A one-dimensional cluster A₃BC with contact forces

The real line holds three bosons A of mass 3, one particle B of mass 1 and a fixed centre C. H = Σpᵢ²/2mᵢ + Σgᵢⱼδ(xᵢ − xⱼ) over ten pairs (ħ = 1), where g(AA) = −1, g(AB) = −1, g(AC) = −3 and g(BC) = 0. Is A₃BC stable, and where is the bottom E of its spectrum?

Decimal bounds, including those on the margin of stability, are rounded outwards (lower ones down, upper ones up). Percentages come from the printed bounds.

A pair of reduced mass μ has the cusp exp(−κ|x|), with κ = −μg: κ(AA) = 1 × 3/2 = 3/2, κ(AB) = 1 × 3/4 = 3/4, κ(AC) = 3 × 3 = 9 and κ(BC) = 0 × 1 = 0. So A₂ is bound at −½ × 3/2 × 1 = −3/4, AB is bound at −½ × 3/4 × 1 = −3/8 and AC is bound at −½ × 9 × 3 = −27/2.

Share each particle's kinetic energy equally among its attractive pairs (four for A, three for B), which then have reduced masses μ(AA) = 6, μ(AB) = 12/5 and μ(AC) = 12. That gives E ≥ −Σμg²/2 = −873/5 = −174.6000.

Barta: E is at least the least Hψ/ψ of any positive ψ. The product ψ of the ten cusps cancels every δ, and decays in each gap at the rate a = Σκ of the pairs spanning it. With vᵢ = −∂ᵢ ln ψ/mᵢ, the ten orderings up to reflection have
ordering | a | v | Hψ/ψ = −Σ½mv² | probability, rounded to sum to 1
AAABC | 51/4, 45/2, 117/4, 27 | −17/4, −13/4, −9/4, 9/4, 0 | −849/16 | 0.0106
AAACB | 51/4, 45/2, 117/4, 9/4 | −17/4, −13/4, −9/4, 0, 9/4 | −849/16 | 0.1272
AABAC | 51/4, 45/2, 87/4, 27 | −17/4, −13/4, 3/4, −7/4, 0 | −765/16 | 0.0142
AABCA | 51/4, 45/2, 87/4, 51/4 | −17/4, −13/4, 3/4, 0, 17/4 | −1125/16 | 0.0302
AACAB | 51/4, 45/2, 27/2, 9/4 | −17/4, −13/4, 0, 15/4, 9/4 | −1065/16 | 0.2755
AACBA | 51/4, 45/2, 27/2, 51/4 | −17/4, −13/4, 0, 3/4, 17/4 | −1125/16 | 0.0486
ABAAC | 51/4, 27/2, 87/4, 27 | −17/4, −3/4, −11/4, −7/4, 0 | −693/16 | 0.0238
ABACA | 51/4, 27/2, 87/4, 51/4 | −17/4, −3/4, −11/4, 0, 17/4 | −1053/16 | 0.0503
ACAAB | 51/4, 87/4, 27/2, 9/4 | −17/4, 0, 11/4, 15/4, 9/4 | −993/16 | 0.2850
BAAAC | 9/4, 27/2, 87/4, 27 | −9/4, −15/4, −11/4, −7/4, 0 | −633/16 | 0.1346
The least value, in AABCA and AACBA, proves E ≥ −1125/16 = −70.3125. The probabilities go as 1/Πa, and averaging with their unrounded values gives E ≤ −20847/352 ≤ −59.2244.

The v need not be a gradient. Squaring ∂ᵢ + mᵢvᵢ proves E ≥ −max Σ½mv² whenever the separation speeds of two neighbours, before and after their exchange, add up to at least −2g: 2 for AA, 2 for AB, 6 for AC and 0 for BC. The centre C keeps v = 0. The optimum rounds to this, with v reversed and negated in mirror images.
ordering | v | Σ½mv²
AAABC | −4.48, −3.48, −2.48, 2.26, 0 | 60.0506
AAACB | −4.48, −3.48, −2.48, 0, 2.26 | 60.0506
AABAC | −4.6, −3.6, 0.28, −2.46, 0 | 60.2966
AABCA | −4.16, −3.16, 0.78, 0, 3.54 | 60.0384
AACAB | −4.04, −3.04, 0, 3.52, 2.47 | 59.98085
AACBA | −4.01, −3.01, 0, 0.78, 3.83 | 60.01785
ABAAC | −4.69, −1.51, −3.39, −2.39, 0 | 59.9405
ABACA | −4.21, −1.05, −2.99, 0, 3.61 | 60.0957
ACAAB | −3.6, 0, 2.96, 3.96, 2.8 | 60.0248
BAAAC | −3.22, −4.4, −3.4, −2.4, 0 | 60.2042
In AACAB, for instance, AA has 2 × 1 = 2, AC has 3.04 + 2.96 = 6 with ACAAB, CA has 3.52 + 2.48 = 6 with AAACB and AB has −1.05 + 3.05 = 2 with AACBA. Hence E ≥ −60.2966.

For an upper bound, let the rate in a gap depend freely on the two groups that it separates: a = 12.2 for A–A₂BC, 2.5 for B–A₃C, 29.4 for C–A₃B, 22.1 for A₂–ABC, 13.6 for AB–A₂C, 22.5 for AC–A₂B and 29.9 for BC–A₃.
ordering | probability | v | Σ½mv² | contacts Σga
AAABC | 0.0109 | −61/15, −3.3, −2.6, 0.5, 0 | 51.41 | −12.2 − 22.1 − 29.9 = −64.2
AAACB | 0.1282 | −61/15, −3.3, −2.6, 0, 2.5 | 54.41 | −12.2 − 22.1 − 89.7 = −124
AABAC | 0.0145 | −61/15, −3.3, −0.4, −2.3, 0 | 49.16 | −12.2 − 22.1 − 22.5 − 88.2 = −145
AABCA | 0.0349 | −61/15, −3.3, −0.4, 0, 61/15 | 66.03 | −12.2 − 22.1 − 36.6 = −70.9
AACAB | 0.2818 | −61/15, −3.3, 0, 3.7, 2.5 | 64.80 | −12.2 − 66.3 − 40.8 − 2.5 = −121.8
AACBA | 0.0578 | −61/15, −3.3, 0, 1.4, 61/15 | 66.93 | −12.2 − 66.3 − 12.2 = −90.7
ABAAC | 0.0235 | −61/15, −1.4, −89/30, −2.3, 0 | 46.92 | −12.2 − 13.6 − 22.5 − 88.2 = −136.5
ABACA | 0.0567 | −61/15, −1.4, −89/30, 0, 61/15 | 63.80 | −12.2 − 13.6 − 67.5 − 36.6 = −129.9
ACAAB | 0.2768 | −61/15, 0, 89/30, 3.7, 2.5 | 61.67 | −36.6 − 67.5 − 13.6 − 2.5 = −120.2
BAAAC | 0.1149 | −2.5, −3.7, −89/30, −2.3, 0 | 44.80 | −2.5 − 13.6 − 22.5 − 88.2 = −126.8
The unrounded entries give E ≤ −59.5353, and sums of 3, 8 and 24 such functions, with identical particles told apart and then symmetrized, give −59.6353, −59.7101 and −59.7604 (2.3 s).

Against E ≤ −59.7604, relative gaps are 192% for shared kinetic energy, 18% for Barta and 0.46% for the unrounded v, whose bound is −60.0369 (30 ms). Uncertified, the optimum's multipliers (and the trial state) give probability 0.304 (0.292) to AACAB, 0.274 (0.275) to ACAAB and 0.127 (0.130) to AAACB, the trial state's three likeliest orderings, while ⟨δ⟩ is 6.18 (6.06) for AA, 2.17 (2.10) for AB, 10.56 (10.54) for AC and 2.18 (2.17) for BC.

The same bound on the fragments gives thresholds of at least −56.4441 for B + A₃C, at least −33.8025 for A + A₂BC, at least −32.4387 for AB + A₂C, at least −15.4728 for AC + A₂B, at least −14.7443 for A₂ + ABC, at least −5.5416 for C + A₃B and −3 for BC + A₃. So A₃BC is stable, by at least 3.3163, or about 5.5% of |E|.